LiBe⁶⁺ at a bond length of 0.6: bounding the mean distance from the nucleus of charge 4 from both sides by a moment bootstrap

An electron moves around two fixed nuclei on the z axis: A, of charge 4, at z = −0.3, and B, of charge 3, at z = 0.3. Its distances are a from A and b from B. E is the ground-state energy. In atomic units, without the constant Coulomb energy between A and B,
  H = −∇²/2 + V, with V = −4/a − 3/b.
Take it as known from a trial state that E ≤ −13.56812. The trial state's other means are not bounds, however. The task is to bound the mean distance from the nucleus of charge 4 in the exact state, without a basis set.

The configurations are |a − b| ≤ 0.6 ≤ a + b. Let c = (a² + b² − 0.36)/(2ab), the cosine of the angle between the directions to A and B. The lowest state is unique and has no nodes, so it is a function of a and b. With Δ = ∇²,
  |∇a|² = 1, |∇b|² = 1, ∇a·∇b = c, Δa = 2/a, Δb = 2/b.
The quantity to bound is the mean of O = a. In the trial state, which comes from a large variational calculation, this mean is about 0.405 (computed).

Let ψ be the lowest state, ⟨X⟩ the mean of X with weight |ψ|², and g = ∇ ln ψ. For any function f, ⟨f(H − E)⟩ = 0, which after integrating by parts reads
  ⟨f|g|²/2 + f(V − E) − Δf/4⟩ = 0.
For any vector field Y, integrating by parts gives
  ⟨Y·g + div Y/2⟩ = 0,
where div(h∇v) = ∇h·∇v + hΔv. Here Y and ∇f must stay bounded near the charges, have no jumps, and grow at most like a power, so that no boundary term is left. The bootstrap keeps a few of these identities, forgets that they come from a wave function, and allows any probability distribution of the configuration and of g that satisfies them. The bound is the most extreme mean of any allowed distribution. An identity that this distribution already satisfies can't improve it alone. One that it violates may not either, if other distributions tie with it. To prove a bound, add the identities with multipliers, so that f and Y become sums. Completing the square in g gives
  ⟨f(V − E) − Δf/4 + div Y/2 − |Y|²/(2f)⟩ ≤ 0, provided that f ≥ 0.
As f ≥ 0, this stays true with E raised to −13.56812. Call the function in these brackets U. Then if O + U ≥ C everywhere, ⟨O⟩ ≥ C, and if O − U ≤ C everywhere, ⟨O⟩ ≤ C. “Proved” means that this was verified rigorously for all configurations by Bernstein subdivision. Proved bounds are rounded outwards. Limits are for ε → 0⁺, and a vanishing probability can still add to a mean that is large there. The distributions are rounded, so they meet even the kept identities only to within about 3% of their terms.

Each round scans a list of 26 simple identities (27 for the upper bound) for single additions, taking each f with its matching Y. It also looks for groups, by adding all the identities up to some degree and, if they gain, dropping the least useful in turn. It sets aside additions that gain too little, are numerically doubtful, or would bring more than 6 new identities or 14 in all. Of the rest it keeps the one with the largest estimate of ln(old gap/new gap)/(n + 1), even if another has a better bound. Here n is the number of identities added, and the gap is to the trial state's mean of O. Any other additions shown are picked afterwards, and only if their bounds are worse and don't nearly tie. The tests on the distributions also come afterwards, and play no part in the choice.

First the lower bound. Start with (1), (2) and (3):
  (1) f = 1: ⟨|g|²⟩/2 − 4⟨1/a⟩ − 3⟨1/b⟩ − E = 0.
  (2) Y = ∇a: ⟨∇a·g⟩ + ⟨1/a⟩ = 0.
  (3) Y = ∇b: ⟨∇b·g⟩ + ⟨1/b⟩ = 0.
With f = 0.0016 and Y = 0.014∇a + 0.005∇b, ⟨O⟩ ≥ 0.08 is proved.
The allowed distribution with the smallest ⟨O⟩ is about this one (computed), which no wave function has:
  probability 1 at a = 0.086, b = 0.686 (on the axis, on the side of A), with g = −8.75∇a − 3.13∇b
  probability 10ε at a = 0.6 + ε, b = ε (at B), with g = −8.75∇a − 3.13∇b

Round 1. Some of the candidate identities, tested on this distribution with E = −13.56812:
  (4) f = a²: ⟨a²|g|²⟩/2 − 3/2 − 3⟨a²/b⟩ − 4⟨a⟩ − E⟨a²⟩ = 0.
    Here the left side is 0.5 − 1.5 − 10.8 − 0.3 + 0.1 ≈ −12.0.
  (5) Y = a²∇a: ⟨a²∇a·g⟩ + 2⟨a⟩ = 0.
    Here the left side is −0.088 + 0.172 ≈ 0.084.
  (6) Y = a²∇b: ⟨a²∇b·g⟩ + ⟨a²/b⟩ + ⟨ac⟩ = 0.
    Here the left side is −0.09 + 3.61 + 0.09 ≈ 3.61.
  (7) f = b: ⟨b|g|²⟩/2 − ⟨1/b⟩/2 − 3 − 4⟨b/a⟩ − E⟨b⟩ = 0.
    Here the left side is 48.4 − 5.7 − 3.0 − 31.9 + 9.3 ≈ 17.1.
  (8) Y = b∇a: ⟨b∇a·g⟩ + ⟨b/a⟩ + ⟨c⟩/2 = 0.
    Here the left side is −8.15 + 7.98 + 0.50 ≈ 0.33.
  (9) f = a: ⟨a|g|²⟩/2 − ⟨1/a⟩/2 − 4 − 3⟨a/b⟩ − E⟨a⟩ = 0.
    Here the left side is 6.1 − 5.8 − 4.0 − 18.4 + 1.2 ≈ −20.9.
  (10) f = b²: ⟨b²|g|²⟩/2 − 3/2 − 4⟨b²/a⟩ − 3⟨b⟩ − E⟨b²⟩ = 0.
    Here the left side is 33.2 − 1.5 − 21.9 − 2.1 + 6.4 ≈ 14.1.
  (11) Y = b²∇a: ⟨b²∇a·g⟩ + ⟨b²/a⟩ + ⟨bc⟩ = 0.
    Here the left side is −5.59 + 5.47 + 0.69 ≈ 0.57.
  (12) Y = b²∇b: ⟨b²∇b·g⟩ + 2⟨b⟩ = 0.
    Here the left side is −5.59 + 1.37 ≈ −4.22.
  (13) f = ab: ⟨ab|g|²⟩/2 − ⟨a/b⟩/2 − ⟨b/a⟩/2 − 3⟨a⟩ − 4⟨b⟩ − ⟨c⟩/2 − E⟨ab⟩ = 0.
    Here the left side is 4.16 − 3.06 − 3.99 − 0.26 − 2.74 − 0.50 + 0.80 ≈ −5.59.
  (14) Y = ab∇a: ⟨ab∇a·g⟩ + 3⟨b⟩/2 + ⟨ac⟩/2 = 0.
    Here the left side is −0.70 + 1.03 + 0.04 ≈ 0.37.
  (15) Y = ab∇b: ⟨ab∇b·g⟩ + 3⟨a⟩/2 + ⟨bc⟩/2 = 0.
    Here the left side is −0.701 + 0.129 + 0.343 ≈ −0.229.
  (16) Y = b∇b: ⟨b∇b·g⟩ + 3/2 = 0.
    Here the left side is −8.15 + 1.50 ≈ −6.65.
Adding identities to those kept so far would give (computed):
  (4), (5) and (6): ⟨O⟩ ≥ 0.20
  (7), (8) and (9): ⟨O⟩ ≥ 0.31
  (10), (11) and (12): ⟨O⟩ ≥ 0.21
  (13), (14) and (15): ⟨O⟩ ≥ 0.15
  (7), (8) and (16): ⟨O⟩ ≥ 0.26
Keep (7), (8) and (9). Leaving one of them out would give, for example (computed):
  (7) and (8) alone: ⟨O⟩ ≥ 0.25
  (7) and (9) alone: ⟨O⟩ ≥ 0.15
With f = 0.0305 − 0.026a + 0.092b and Y = (0.04 + 0.5b)∇a + 0.097∇b, ⟨O⟩ ≥ 0.31 is proved.
The allowed distribution with the smallest ⟨O⟩ is about this one (computed), which no wave function has:
  probability 0.47 at a = 0.2, b = 0.8 (on the axis, on the side of A), with g = −4.45∇a − 0.98∇b
  probability 0.33 at a = 0.2, b = 0.4 (between A and B, on the side of A), with g = −3.86∇a − 1.56∇b
  probability 0.12 at a = 0.78, b = 0.18 (on the axis, on the side of B), with g = −4.85∇a − 3.62∇b
  probability 0.08 at a = 0.5, b = 0.1 (between A and B, on the side of B), with g = −3.37∇a − 3.63∇b
  probability 0.017ε at a = 1/ε + 0.6, b = 1/ε (far away, on the axis, on the side of B), with g = −7.58∇a

Round 2. Some of the candidate identities, tested on this distribution with E = −13.56812:
  (4) as above.
    Here the left side tends to +∞.
  (5) as above.
    Here the left side tends to −∞.
  (17) Y = a∇a: ⟨a∇a·g⟩ + 3/2 = 0.
    Here the left side is −1.57 + 1.50 ≈ −0.07.
  (10) as above.
    Here the left side tends to +∞.
  (11) as above.
    Here the left side tends to −∞.
  (12) as above.
    Here the left side tends to −∞.
  (18) Y = a∇b: ⟨a∇b·g⟩ + ⟨a/b⟩ + ⟨c⟩/2 = 0.
    Here the left side is −1.29 + 1.20 + 0.09 ≈ 0.00.
  (16) as above.
    Here the left side is −2.05 + 1.50 ≈ −0.55.
  (6) as above.
    Here the left side tends to −∞.
Adding identities to those kept so far would give (computed):
  (17): ⟨O⟩ ≥ 0.316
  (10), (11) and (12): ⟨O⟩ ≥ 0.328
  (18): no gain (meaning under about 1% of what is left to gain)
  (16): ⟨O⟩ ≥ 0.327
  (4), (5) and (6): ⟨O⟩ ≥ 0.343
Keep (4), (5) and (6). Leaving one of them out would give, for example (computed):
  (4) and (5) alone: ⟨O⟩ ≥ 0.334
  (4) and (6) alone: ⟨O⟩ ≥ 0.327
With f = 0.0571 − 0.056a + 0.0822b + 0.01a² and Y = (0.158 + 0.4b − 0.2a²)∇a + (0.095 + 0.15a²)∇b, ⟨O⟩ ≥ 0.339 is proved.
The allowed distribution with the smallest ⟨O⟩ is about this one (computed), which no wave function has:
  probability 0.48 at a = 0.28, b = 0.88 (on the axis, on the side of A), with g = −4.32∇a − 0.93∇b
  probability 0.41 at a = 0.344, b = 0.264 (on the side of B), with g = −3.95∇a − 1.86∇b
  probability 0.086 at a = 0.78, b = 0.25 (on the side of B), with g = −3.4∇a − 4.65∇b
  probability 0.024 at a = 0.02, b = 0.62 (on the axis, on the side of A), with g = −3.8∇a − 0.89∇b

Round 3. Some of the candidate identities, tested on this distribution with E = −13.56812:
  (16) as above.
    Here the left side is −2.24 + 1.50 ≈ −0.74.
  (17) as above.
    Here the left side is −1.49 + 1.50 ≈ 0.01.
  (18) as above.
    Here the left side is −0.936 + 0.956 + 0.092 ≈ 0.112.
Adding identities to those kept so far would give (computed):
  (16): ⟨O⟩ ≥ 0.356
  (16), (17) and (18): ⟨O⟩ ≥ 0.376
  (18): ⟨O⟩ ≥ 0.347
  (17): no gain
Keep (16), (17) and (18). Leaving one of them out would give, for example (computed):
  (16) and (17) alone: ⟨O⟩ ≥ 0.369
  (16) and (18) alone: ⟨O⟩ ≥ 0.359
With f = 0.1407 − 0.171a + 0.062b + 0.03a² and Y = (0.405 − 0.5a + 0.37b − 0.008a²)∇a + (0.158 + 0.1a − 0.08b − 0.05a²)∇b, ⟨O⟩ ≥ 0.374 is proved.
The allowed distribution with the smallest ⟨O⟩ is about this one (computed), which no wave function has:
  probability 0.39 at a = 0.472, b = 0.741 (on the side of A), with g = −3.92∇a − 1.2∇b
  probability 0.39 at a = 0.147, b = 0.601 (on the side of A), with g = −3.61∇a − 0.8∇b
  probability 0.11 at a = 0.475, b = 0.125 (between A and B, on the side of B), with g = −2.86∇a − 2.49∇b
  probability 0.11 at a = 0.75, b = 0.33 (on the side of B), with g = −2.96∇a − 3.58∇b

Round 4. Some of the candidate identities, tested on this distribution with E = −13.56812:
  (15) as above.
    Here the left side is −0.668 + 0.564 + 0.105 ≈ 0.001.
  (10) as above.
    Here the left side is 3.62 − 1.50 − 5.73 − 1.72 + 5.00 ≈ −0.33.
  (12) as above.
    Here the left side is −0.99 + 1.15 ≈ 0.16.
  (19) f = b³: ⟨b³|g|²⟩/2 − 3⟨b⟩ − 4⟨b³/a⟩ − 3⟨b²⟩ − E⟨b³⟩ = 0.
    Here the left side is 2.45 − 1.72 − 3.67 − 1.11 + 3.36 ≈ −0.69.
  (20) Y = b³∇a: ⟨b³∇a·g⟩ + ⟨b³/a⟩ + 3⟨b²c⟩/2 = 0.
    Here the left side is −1.07 + 0.92 + 0.23 ≈ 0.08.
  (21) Y = b³∇b: ⟨b³∇b·g⟩ + 5⟨b²⟩/2 = 0.
    Here the left side is −0.685 + 0.922 ≈ 0.237.
  (11) as above.
    Here the left side is −1.58 + 1.43 + 0.21 ≈ 0.06.
Adding identities to those kept so far would give (computed):
  (15): no gain
  (10) and (12): ⟨O⟩ ≥ 0.3827
  (19), (20) and (21): ⟨O⟩ ≥ 0.3816
  (11): ⟨O⟩ ≥ 0.3770
Keep (10) and (12). Leaving one of them out would give, for example (computed):
  (12) alone: ⟨O⟩ ≥ 0.3781
  (10) alone: ⟨O⟩ ≥ 0.3769
With f = 0.1762 − 0.164a + 0.016b + 0.017a² + 0.04b² and Y = (0.462 − 0.5a + 0.43b − 0.03a²)∇a + (0.235 + 0.1a − 0.27b − 0.05a² + 0.16b²)∇b, ⟨O⟩ ≥ 0.381 is proved.

Now the upper bound. Start with (1), (2) and (3).
No bound is found with these alone, so the search first adds (9) and (18).
With f = 0.0017 + 0.117a and Y = 0.09∇a + (0.37a − 0.006)∇b, ⟨O⟩ ≤ 0.526 is proved.
The allowed distribution with the largest ⟨O⟩ is about this one (computed), which no wave function has:
  probability 0.88 at a = 0.224, b = 0.824 (on the axis, on the side of A), with g = −3.22∇a − 2.75∇b
  probability 0.12 at a = 0.043, b = 0.557 (between A and B, on the side of A), with g = −13.4∇a − 1.5∇b
  probability 2.5ε at a = 0.6 + ε, b = ε (at B), with g = −1.25∇a − 3∇b
  probability 0.32ε at a = 1/ε, b = 1/ε + 0.6 (far away, on the axis, on the side of A), with g = −3.16∇b

Round 1. Some of the candidate identities, tested on this distribution with E = −13.56812:
  (16) as above.
    Here the left side is −4.54 + 1.50 ≈ −3.04.
  (8) as above.
    Here the left side is −6.14 + 4.79 + 0.38 ≈ −0.97.
  (17) as above.
    Here the left side is −2.25 + 1.50 ≈ −0.75.
Adding identities to those kept so far would give (computed):
  (16): ⟨O⟩ ≤ 0.509
  (8): ⟨O⟩ ≤ 0.516
  (8) and (16): ⟨O⟩ ≤ 0.478
  (17): ⟨O⟩ ≤ 0.494
Keep (8) and (16). With f = 0.008 + 0.111a and Y = (0.05 + 0.11b)∇a + (0.055 + 0.3a − 0.08b)∇b, ⟨O⟩ ≤ 0.481 is proved.
The allowed distribution with the largest ⟨O⟩ is about this one (computed), which no wave function has:
  probability 0.46 at a = 0.156, b = 0.549 (on the side of A), with g = −4.36∇a − 2.29∇b
  probability 0.3 at a = 0.857, b = 0.257 (on the axis, on the side of B), with g = −0.76∇a − 2.83∇b
  probability 0.16 at a = 0.68, b = 1.28 (on the axis, on the side of A), with g = −2.29∇a − 1.88∇b
  probability 0.08 at a = 0.48, b = 0.2 (on the side of B), with g = −1.17∇a − 2.99∇b

Round 2. Some of the candidate identities, tested on this distribution with E = −13.56812:
  (17) as above.
    Here the left side is −1.65 + 1.50 ≈ −0.15.
  (4) as above.
    Here the left side is 2.24 − 1.50 − 3.08 − 1.90 + 4.40 ≈ 0.16.
  (5) as above.
    Here the left side is −1.14 + 0.95 ≈ −0.19.
  (7) as above.
    Here the left side is 4.89 − 1.27 − 3.00 − 8.17 + 7.47 ≈ −0.08.
  (22) f = ab²: ⟨ab²|g|²⟩/2 − 3⟨a⟩/2 − ⟨b²/a⟩/2 − 3⟨ab⟩ − 4⟨b²⟩ − ⟨bc⟩ − E⟨ab²⟩ = 0.
    Here the left side is 1.88 − 0.71 − 0.65 − 0.76 − 1.70 − 0.22 + 2.96 ≈ 0.80.
  (23) Y = ab²∇a: ⟨ab²∇a·g⟩ + 3⟨b²⟩/2 + ⟨abc⟩ = 0.
    Here the left side is −0.888 + 0.636 + 0.194 ≈ −0.058.
  (24) Y = ab²∇b: ⟨ab²∇b·g⟩ + 2⟨ab⟩ + ⟨b²c⟩/2 = 0.
    Here the left side is −0.839 + 0.505 + 0.126 ≈ −0.208.
  (6) as above.
    Here the left side is −1.16 + 1.03 + 0.33 ≈ 0.20.
  (13) as above.
    Here the left side is 2.06 − 0.70 − 1.02 − 1.43 − 2.20 − 0.17 + 3.42 ≈ −0.04.
  (14) as above.
    Here the left side is −0.970 + 0.826 + 0.167 ≈ 0.023.
  (15) as above.
    Here the left side is −0.893 + 0.714 + 0.112 ≈ −0.067.
Adding identities to those kept so far would give (computed):
  (17): ⟨O⟩ ≤ 0.475
  (7): no gain
  (22), (23) and (24): ⟨O⟩ ≤ 0.465
  (4), (5) and (6): ⟨O⟩ ≤ 0.434
  (13), (14) and (15): ⟨O⟩ ≤ 0.474
Keep (4), (5) and (6). Leaving one of them out would give, for example (computed):
  (4) and (5) alone: no gain
  (4) and (6) alone: ⟨O⟩ ≤ 0.439
With f = 0.0433 + 0.039a + 0.125a² and Y = (0.175 + 0.03b + 0.1a²)∇a + (0.057 + 0.14a − 0.06b + 0.54a²)∇b, ⟨O⟩ ≤ 0.436 is proved.
The allowed distribution with the largest ⟨O⟩ is about this one (computed), which no wave function has:
  probability 0.474 at a = 0.233, b = 0.549 (on the side of A), with g = −3.33∇a − 1.45∇b
  probability 0.37 at a = 0.535, b = 0.535 (in the midplane), with g = −2.2∇a − 2.55∇b
  probability 0.1 at a = 0.651, b = 0.105 (on the side of B), with g = −1.81∇a − 3.05∇b
  probability 0.056 at a = 1.07, b = 1.67 (on the axis, on the side of A), with g = −1.49∇a − 3.18∇b
  probability 0.4ε at a = ε, b = 0.6 + ε (at A), with g = −4.46∇a − 0.48∇b

Round 3. Some of the candidate identities, tested on this distribution with E = −13.56812:
  (13) as above.
    Here the left side is 2.37 − 0.61 − 0.92 − 1.30 − 2.25 − 0.12 + 3.71 ≈ 0.88.
  (15) as above.
    Here the left side is −0.936 + 0.650 + 0.084 ≈ −0.202.
  (17) as above.
    Here the left side is −1.49 + 1.50 ≈ 0.01.
  (10) as above.
    Here the left side is 3.47 − 1.50 − 4.41 − 1.69 + 5.51 ≈ 1.38.
  (11) as above.
    Here the left side is −1.54 + 1.10 + 0.17 ≈ −0.27.
  (12) as above.
    Here the left side is −1.29 + 1.12 ≈ −0.17.
  (14) as above.
    Here the left side is −1.02 + 0.84 + 0.08 ≈ −0.10.
  (7) as above.
    Here the left side is 4.35 − 1.27 − 3.00 − 7.32 + 7.63 ≈ 0.39.
Adding identities to those kept so far would give (computed):
  (17): no gain
  (10), (11) and (12): ⟨O⟩ ≤ 0.4298
  (13), (14) and (15): ⟨O⟩ ≤ 0.4199
  (15): ⟨O⟩ ≤ 0.4307
  (7): ⟨O⟩ ≤ 0.4320
Keep (13), (14) and (15). Leaving one of them out would give, for example (computed):
  (13) and (15) alone: ⟨O⟩ ≤ 0.4258
  (13) and (14) alone: ⟨O⟩ ≤ 0.4310
With f = 0.06364 + 0.1134a + 0.108a² − 0.058ab and Y = (0.295 − 0.001b + 0.04a² + 0.2ab)∇a + (0.0445 + 0.46a + 0.0009b + 0.5a² − 0.5ab)∇b, ⟨O⟩ ≤ 0.4205 is proved.
One more round was tried, but did not end in a better proved bound.

Together, 0.381 ≤ ⟨O⟩ ≤ 0.4205.